Laser alignment of ethylgermane at 300 GW/cm²

Treat ethylgermane (SMILES C[CH2][GeH3]) as a rigid rotor with polarizabilities 10.29, 8.42 and 8.05 Å³ along its principal axes of inertia a, b and c (B3LYP/def2-SVPD), in a linearly polarized, nonresonant laser. With no angular momentum about the polarization, a state is a function of the polarization's direction n = (x, y, z) in that frame. In GHz, with L = −i n×∇ on the unit sphere, rounded rotational constants, a coupling of 0.3163 per Å³·GW/cm² and an isotropic shift dropped,

H = 22.4 L_x² + 3.46 L_y² + 3.24 L_z² − 213x² − 35y².

Ignoring nuclear spin, bound the ground level E, the distance δ to the lowest level that is odd under n → −n, and the alignment ⟨x²⟩. All claims are about this model, not about experiment.

Bounds, including derived ones, are rounded outwards (lower ones down, upper ones up). Percentages come from the printed numbers.

Write X = x², Y = y² and Z = z², so that X + Y + Z = 1. Since ‖(iL_x − w·yz)ψ‖² ≥ 0, L_x² ≥ w(Z − Y) − w²YZ for any real w, and cyclically for the other axes. The choices w = (−0.27, 7.21, −6.95) give

22.4 L_x² ≥ −6.048(Z − Y) − 1.63296YZ,
3.46 L_y² ≥ 24.9466(X − Z) − 179.864986ZX,
3.24 L_z² ≥ −22.518(Y − X) − 156.5001XY,

so H ≥ U ≈ −165.535X − 51.47Y − 30.995Z − 1.633YZ − 179.865ZX − 156.5XY. A quadratic on a triangle is lowest at a corner, or at a stationary point of an edge or of the inside. The corners give −165.535, −51.470 and −30.995, and the stationary points −168.391 at (0.874, 0, 0.126) and −168.412 at (0.864, 0.136, 0). Hence E ≥ −168.42, where the potential alone gives −213.

The table shows what each square is worth, with the other w's optimized again. If the w's add to zero, U is the local energy of the exponential of a quadratic form, as in Barta's method. Slack is the distance to the best upper bound below, −165.30866233, relative to the zero-point energy 47.7.

choice | bound | slack
all three free | −168.42 | 6.5%
sum zero: (−0.27, 7.2, −6.93) | −168.42 | 6.5%
without 22.4 L_x² | −168.44 | 6.6%
without 3.46 L_y² | −184.8 | 41%
without 3.24 L_z² | −182.4 | 36%

Here the third free parameter gains almost nothing over Barta's form.

From above, |x|⁶ has ⟨x²⟩ = 13/15 and energy 6.7·36/11 − 213·13/15 − 35/15, so E ≤ −165.00, too high by 0.65% of the zero-point energy. To converge, keep the spherical harmonics of one parity up to degree J (Ritz's upper bound), and among the rest replace the potential by −213. That lowers H and leaves only degree J + 2 coupled, while higher degrees lie above 3.24(J + 4)(J + 5) − 213.

J (even, odd) | E | odd level | δ | time
0, 1 | [−219, −82] | [−207, −128] | [−125, 91] | 10 ms
2, 3 | [−190, −150] | [−175, −159] | [−25, 31] | 10 ms
4, 5 | [−167.2, −163.6] | [−165.61, −164.89] | [−2.1, 2.4] | 10 ms
6, 7 | [−165.35, −165.22] | [−165.313, −165.294] | [−0.10, 0.06] | 20 ms
8, 9 | [−165.3092, −165.3069] | [−165.30743, −165.30719] | [−0.0006, 0.0021] | 30 ms
10, 11 | [−165.308666, −165.308644] | [−165.3073817, −165.3073800] | [0.001262, 0.001286] | 40 ms
12, 13 | [−165.30866236, −165.30866223] | [−165.30738144, −165.30738142] | [0.00128079, 0.00128094] | 60 ms
14, 15 | [−165.30866235, −165.30866233] | [−165.30738144, −165.30738142] | [0.00128089, 0.00128093] | 100 ms

This passes the three squares at J = 4. Without the laser δ would be 6.7, so it is now 0.00019 of that. E is concave in the coefficient 213 of −x², with slope −⟨x²⟩. It is at least −163.5723 at 211 and −167.0465 at 215, and at most −165.3086 midway. So (−163.5723 + 165.3086)/2 ≤ ⟨x²⟩ ≤ (−165.3086 + 167.0465)/2, and the a axis of ethylgermane has 0.86815 ≤ ⟨x²⟩ ≤ 0.86895. The last Ritz state has means (0.869, 0.067, 0.065) for (X, Y, Z), uncertified.

Gaps and ratios use the printed bounds unless stated. Intermediate decimals and uncertified values are each rounded from full precision.